Casimir bounds for Fe₁₂ as a 12-site fragment of the square lattice

All 12 sites are Fe³⁺ (s = 5/2). H = Σ J Sᵢ·Sⱼ over 15 bonds (model values, cm⁻¹):
J = 50 on 4–9, 5–6, 7–8
J = 10 on 1–6, 2–3, 2–7, 3–4, 3–8, 4–5, 5–10, 6–11, 7–12, 8–9, 9–10, 10–11
Bound E₀, the lowest of its 2.2×10⁹ energies, by splitting H into solvable pieces.

Bounds are rounded outwards (lower ones down, upper ones up). Gaps, the slack and its shares come from the printed numbers.

If H is a sum of pieces, E₀ is at least the sum of their lowest eigenvalues. S(A) sums the spins on the sites A, so S(A)² = Σ s(s+1) + 2Σ Sᵢ·Sⱼ. Two such spins of sizes a and b, coupled to c (written a ⊗ b → c), have S(A)·S(B) = [c(c+1) − a(a+1) − b(b+1)]/2. Images are under (1 12)(2 11)(3 10)(4 9)(5 8)(6 7).

Minimizing each bond, E₀ ≥ −12×10×(5/2)×(5/2 + 1) − 3×50×(5/2)×(5/2 + 1) = −2362.5. That would need S₃·S(2,4,8) = −3×8.75 = −26.25, below its minimum −21.25.

A star is a site with some of its neighbours. A linear program shares the couplings among stars:
  10 S₃·S(2,4,8) ≥ −10×(5/2)×(15/2 + 1) = −212.5; likewise S₁₀·S(5,9,11)
  10 S₆·S(1,5,11) ≥ −10×(5/2)×(15/2 + 1) = −212.5; likewise S₇·S(2,8,12)
  10 S₄·S(5,9) ≥ −10×(5/2)×(5 + 1) = −150; likewise S₉·S(4,8)
  30 S₄·S₉ ≥ −30×(5/2)×(5/2 + 1) = −262.5
  40 S₅·S₆ ≥ −40×(5/2)×(5/2 + 1) = −350; likewise S₇·S₈
Pairs in several pieces get their full J: 30 + 2×10 = 50 on 4–9; 40 + 10 = 50 on 5–6 (and pairs equivalent by symmetry). So E₀ ≥ −2×212.5 − 2×212.5 − 2×150 − 262.5 − 2×350 = −2112.5. Bicliques such as S(2,8)·S(3,7) gain nothing.

Any state's mean energy bounds E₀ from above. A collinear state with 2, 4, 6, 8, 10, 12 down satisfies every bond and gives −3×312.5 − 12×62.5 = −1687.5. In a coupled state Sᵢ acts as gᵢS(A) (projection theorem), with g = 1 at first. Joining A to B adds the energy K times the product S(A)·S(B), where K = Σ J gᵢgⱼ over the bonds between them:
  Align S(1,5,11) to 15/2: g = 1/3.
  Align S(2,8,12) to 15/2: g = 1/3.
  Align S(3,9) to 5: g = 1/2.
  Align S(4,10) to 5: g = 1/2.
  S(1,5,11) with S₆, 15/2 ⊗ 5/2 → 5: product (30 − 63.75 − 8.75)/2 = −21.25, K = 2×10×(1/3) + 50×(1/3) = 70/3, energy −2975/6; g scales by (63.75 − 21.25)/30 = 17/12 and −5/12.
  S(2,8,12) with S₇, 15/2 ⊗ 5/2 → 5: product (30 − 63.75 − 8.75)/2 = −21.25, K = 2×10×(1/3) + 50×(1/3) = 70/3, energy −2975/6; g scales by (63.75 − 21.25)/30 = 17/12 and −5/12.
  S(2,7,8,12) with S(4,10), 5 ⊗ 5 → 10: product (110 − 30 − 30)/2 = 25, K = 0, energy 0; g scales by 1/2 and 1/2.
  S(2,4,7,8,10,12) with S(3,9), 10 ⊗ 5 → 5: product (30 − 110 − 30)/2 = −55, K = 3×10×(17/72)×(1/2) + 2×10×(1/4)×(1/2) + 50×(1/4)×(1/2) = 295/24, energy −16225/24; g scales by (110 − 55)/30 = 11/6 and −5/6.
  S(1,5,6,11) with S(2,3,4,7,8,9,10,12), 5 ⊗ 5 → 0: product (0 − 30 − 30)/2 = −30, K = 3×10×(11/24)×(17/36) = 935/144, energy −4675/24.
So E₀ ≤ −2×2975/6 − 16225/24 − 4675/24 = −1862.5, with S = 0.

method | certified E₀ | relative gap to −1940.9
15 bonds | ≥ −2362.5 | 22%
+ 34 stars | ≥ −2112.5 | 8.8%
+ 4 bicliques | ≥ −2112.5 | 8.8%
+ mixtures of S(A)², S(B)², S(A)·S(B) on pairs, ≤ 6 connected sites, stars or bicliques (0.3 s) | ≥ −2112.5 | 8.8%
SDP, ⟨O†O⟩ ≥ 0 for O linear in the spins (36 moments, <0.1 s) | ≥ −2362.6 | 22%
SDP, O quadratic (1167 moments, 1 s) | ≥ −1944.9 | 0.21%
collinear | ≤ −1687.5 | 13%
coupled | ≤ −1862.5 | 4.0%
matrix-product state (80 multiplets kept, S = 0, 3 s) | ≤ −1940.9 | 0

Uncertified ⟨Sᵢ·Sⱼ⟩, averaged over images, in the matrix-product state (coupled state in brackets): −6.35 (−7.08) on 1–6, −7.46 (−6.49) on 2–3, −6.33 (−7.08) on 2–7, −6.08 (−6.88) on 3–4, −6.40 (−6.49) on 3–8, −5.58 (−6.49) on 4–5, −7.89 (−6.88) on 4–9, −7.82 (−7.08) on 5–6. The last split's slack, −1940.9 + 2112.5 = 171.6, divides among its pieces by how far their means in that state (from unrounded correlations) exceed their minima:
piece | mean | minimum | share with images
40 S₅·S₆ | −313 | −350 | 43%
10 S₄·S(5,9) | −134.7 | −150 | 18%
10 S₃·S(2,4,8) | −199.4 | −212.5 | 15%
30 S₄·S₉ | −237 | −262.5 | 15%
10 S₆·S(1,5,11) | −205.1 | −212.5 | 9%